20 pairs in 30 uncorrelated levels, with a separable coupling

A grain has 30 twofold levels at ε₁, …, ε₃₀ = 0, 1, 1.7, 2.7, 3.2, 3.9, 4.1, 6.2, 7.2, 7.3, 7.4, 8.2, 8.9, 9.8, 10.4, 15.6, 16.3, 17.4, 18, 19, 19.6, 19.6, 24.8, 25.8, 25.9, 26.2, 26.7, 27.9, 28.2, 29. With b_i† creating a pair in level i and n_i = b_i†b_i = 0 or 1, H = Σ 2ε_i n_i − Σ G_ij b_i†b_j, where G_ij = 1.2·ij/900. Bound the lowest energy E of 40 electrons that are all paired (3.0×10⁷ states).

Bounds are rounded outwards (lower ones down, upper ones up). Gaps come from the printed numbers.

The best single filling of 20 levels gives E ≤ 336.6 − 287/75 ≤ 332.774. Second-order perturbation theory lowers that by 0.587²/1.088 + 0.56²/1.15 + 0.557²/3.036 + 0.532²/3.09 + … (200 terms) ≈ 2.385, to 330.389, which the bounds below show to be over E. ⟨H⟩ is linear in the positive matrix P_ij = ⟨b_i†b_j⟩ of trace 20, and a single pair's energies are ≥ −0.01, 1.99, 3.37, 5.36, 6.33, …, so E ≥ 20·(−0.01) = −0.20. Yang's cap of 20·11/30 = 22/3 on P's eigenvalues gives E ≥ (22/3)·(−0.01) + (22/3)·1.99 + (16/3)·3.37 ≥ 32.49.

Projected BCS gives E ≤ 325.335, a gain of 7.439 on the single filling, and gaps are shares of that. Minimizing ⟨H⟩ under more and more conditions that every state obeys (⪰ 0 marks a Gram matrix) gives lower bounds:
(1) P ⪰ 0, ⟨n_i⟩ ≤ 1 and Σ⟨n_i⟩ = 20 (465 moments, 0.3 s): E ≥ 242.963, gap 1107%. This optimum has |P(1,2)| = 1.00, above √((1 − ⟨n₁⟩)(1 − ⟨n₂⟩)) = √((1 − 1.00)(1 − 1.00)), which (2) forbids.
(2) Holes, ⟨b_i b_j†⟩ ⪰ 0 (465 moments, 0.4 s): E ≥ 317.703, gap 103%.
(3) Positive density matrices for all 435 sets of two levels (900 moments, 2 s): E ≥ 317.703, no gain to these digits.
(4) ⟨n_i n_j⟩ ⪰ 0 and Σ_j ⟨n_i n_j⟩ = 20⟨n_i⟩ (900 moments, 2 s): E ≥ 324.848, gap 6.5%.
(5) The 60 matrices ⟨m b_i†b_j + (1 − m) b_j b_i†⟩ ⪰ 0, with m = n_k or 1 − n_k and i, j ≠ k (900 moments, 6 s): E ≥ 324.848, no gain to these digits.
At (5), dropping (2) gives 324.846, (3) gives 318.195 and (4) gives 322.280.

Some of the moments at some of these optima (uncertified), beside the trial states':
optimum | (1) | (2) | (4) | projected BCS
⟨n₁⟩ | 1.00 | 1.00 | 1.00 | 1.00
⟨n₁₇⟩ | 0.81 | 0.50 | 0.87 | 0.86
⟨n₁₈⟩ | 0.54 | 0.50 | 0.78 | 0.77
⟨n₁₉⟩ | 0.48 | 0.50 | 0.71 | 0.69
⟨n₂₀⟩ | 0.38 | 0.50 | 0.51 | 0.52
⟨n₂₁⟩ | 0.35 | 0.50 | 0.39 | 0.41
⟨n₂₂⟩ | 0.38 | 0.50 | 0.40 | 0.42
⟨n₂₃⟩ | 0.14 | 0.25 | 0.08 | 0.08
⟨n₂₄⟩ | 0.13 | 0.20 | 0.07 | 0.06
⟨n₃₀⟩ | 0.13 | 0.15 | 0.05 | 0.05
P(20,1) | 0.61 | 0.01 | 0.002 | 0.003
P(20,19) | 0.42 | 0.50 | 0.26 | 0.27
P(20,21) | 0.36 | 0.50 | 0.32 | 0.29
P(20,22) | 0.38 | 0.50 | 0.32 | 0.29
P(20,30) | 0.22 | 0.27 | 0.12 | 0.13
P's top eigenvalue | 20.00 | 5.22 | 2.51 | 2.50

In all, E is 324.848 to 325.335, with the lower bound from step (4), whose own certificate isn't printed. Other sectors are bounded by separate runs of step (5) and of the trial states. A single electron added to level 21 blocks it and brings ε = 19.6, for an energy of 347.131 to 347.610, while 20 pairs have 324.848 to 325.335 and 21 have 363.329 to 363.872. The first minus the mean of the other two, an odd–even difference, is 2.527 to 3.522, so an unpaired electron in this level costs energy.